The second [3,1]S level of four electrons on a many-valley donor of charge 10, by projecting the repulsion

In an isotropic effective-mass model, four electrons with spin and valley labels are bound to a fixed charge Z = 10. In the continuum and in effective hartree, H = Σᵢ(pᵢ²/2 − 10/rᵢ) + Σᵢ<ⱼ 1/rᵢⱼ. The sector [3,1]S has an orbital function of Young symmetry [3,1] (three electrons can share an orbital, but not four), L = 0 and even parity, with multiplets at E₁ ≤ E₂ ≤ …. Enclose E₂.

Bounds and ranges are rounded outwards (lower ends down, upper ends up), with the blocks' levels rounded down. The shares kept and each step's gap come from the printed numbers.

Without repulsion the orbitals lie at −50/n², and [3,1]S begins with 1s³2s at −162.5; 1s³3s at −155.556; 1s³4s at −153.125. So E₂ ≥ −155.556. As Z → ∞ the second level becomes 1s³3s. The hydrogenic Slater integrals of 1s³3s, in units of Z, are F⁰ = 5/8 for 1s²; F⁰ = 815/8192, G⁰ = 189/32768 for 1s3s.

For a projector P on pair functions, Cauchy–Schwarz gives 1/r₁₂ ≥ P(P r₁₂ P)⁻¹P (Bazley). With a single function this replaces ⟨1/r₁₂⟩ by 1/⟨r₁₂⟩. At Z = 10 the six pairs of 1s³3s [3,1]S are:
pair | number | ⟨1/r₁₂⟩ | ⟨r₁₂⟩ | share kept
1s² [2]S | 3 | F⁰ = 6.250 | 0.2188 | 73%
1s3s [1,1]S | 2 | F⁰ − G⁰ = 0.9372 | 1.361 | 78%
1s3s [2]S | 1 | F⁰ + G⁰ = 1.053 | 1.359 | 70%
Summed over pairs, that keeps 15.9 of a repulsion of 21.7.

Let P cover all pairs from 1s–3s, so that an electron outside this set feels no repulsion. Lower all omitted orbitals of each l to the first of them, written for instance ≥4s (Fox). This comparison Hamiltonian splits into blocks. The inner block, with all four in the set, has 15 states, starting at −143.334 and −138.955. The others have infinitely degenerate levels. Here are the lowest few, one for each symmetry of the core, which is named by its largest component:
1s³ [3]S + ≥4s: −135.807 − 50/16 ≥ −138.932
1s² [2]S + ≥2p, ≥2p: −95.259 − 50/4 − 50/4 ≥ −120.259
No such block undercuts −138.955, so E₂ ≥ −138.955.

Next we add hydrogenic shells or compact orbitals r^(l+j) exp(−20r), j = 0, 1, …, whose one-electron levels are also replaced by lower bounds. Compact (1,1) means one s and one p in all. At each step E₂ lies above the lesser of the two block columns, and below full CI in the same orbitals, all verified in interval arithmetic. Gaps are relative to 20.549, the best CI energy's rise above −155.556, and times leave out the integrals and the other moves.
step | added | states | inner block's second level | lowest other block | CI | gap | seconds | other moves tried, and their gaps
1 | 1s–3s | 15 | −138.955 | [3]S + ≥4s at −138.932 | −133.756 | 25% | 0.1 | –
2 | compact (1,1) | 61 | −136.481 | [3]S + ≥4s at −136.464 | −133.990 | 12% | 0.07 | 4s: 21%
3 | compact (2,2,1) | 275 | −135.778 | [3]S + ≥4s at −135.778 | −134.264 | 7.4% | 0.2 | 4s: 8.5%
4 | 4s | 438 | −135.746 | [3]S + ≥5s at −134.649 | −134.890 | 4.2% | 0.2 | compact (3,3,2,1): 5.6%
5 | compact (3,3,2,1) | 1628 | −135.508 | [3]S + ≥5s at −134.444 | −134.951 | 2.7% | 0.7 | 5s: 4.0%; 2p: 4.1%
6 | compact (5,4,3,2) | 5941 | −135.378 | [3]S + ≥5s at −134.356 | −134.988 | 1.9% | 1.5 | 5s: 2.5%; 2p: 2.7%
7 | compact (7,6,5,4,3) | 45941 | −135.262 | [3]S + ≥5s at −134.261 | −135.007 | 1.2% | 16 | 5s: 1.8%; 2p: 1.9%
Thus −135.262 ≤ E₂ ≤ −135.007, from step 7.

These diagnostics are uncertified, and use unrounded values. The last CI state's repulsion of 19.4 comes mainly from the pair symmetries below. The fourth column is the share that the projection misses in each step's own CI state. The last is how far the second inner level, whichever state that then is, falls if this symmetry's repulsion is dropped.
symmetry | pairs | repulsion | missed at steps 1–7 | fall
[2]S | 4.00 | 17.9 | 24%, 6.7%, 3.5%, 3.1%, 2.2%, 1.7%, 1.2% | 18.6
[1,1]S | 2.00 | 1.43 | 22%, 14%, 7.7%, 1.9%, 0.99%, 0.52%, 0.33% | 1.57
In all 0.22 is missed, 98% of it in [2]S pairs, against a last gap of 0.255. Traces aside, the CI state (in brackets, the inner block's) has 3.999 (3.999) s electrons, and in unscreened orbitals it includes 72% (75%) 1s³3s, 22% (18%) 1s³4s, 3.4% (3.3%) 1s³2s and 0.60% (0.60%) 1s²2s3s.

The [3,1]S continuum starts at the lowest [3]S level of three electrons, which a separate calculation puts in [−132.06, −132.05]. So E₂ is bound by 2.94 to 3.22. Step 7's other eigenvalues put E₁ in [−139.326, −139.084]. With the inner block's next level in place of its second, the lower bound on E₃ first clears −135.007 at step 4, with −134.649, and reaches −134.261 at step 7, which proves E₃ − E₂ ≥ 0.746.

Beyond first order, Δ = E₂ + (14/9)Z² − 2.16769Z lies in [−1.384, −1.128]. Projection and CI at other charges give:
Z = 6 (1s–5s + 25 compact): E₂ in [−44.257, −44.144], Δ in [−1.264, −1.150]
Z = 18 (1s–4s + 25 compact): E₂ in [−466.610, −466.085], Δ in [−1.629, −1.103]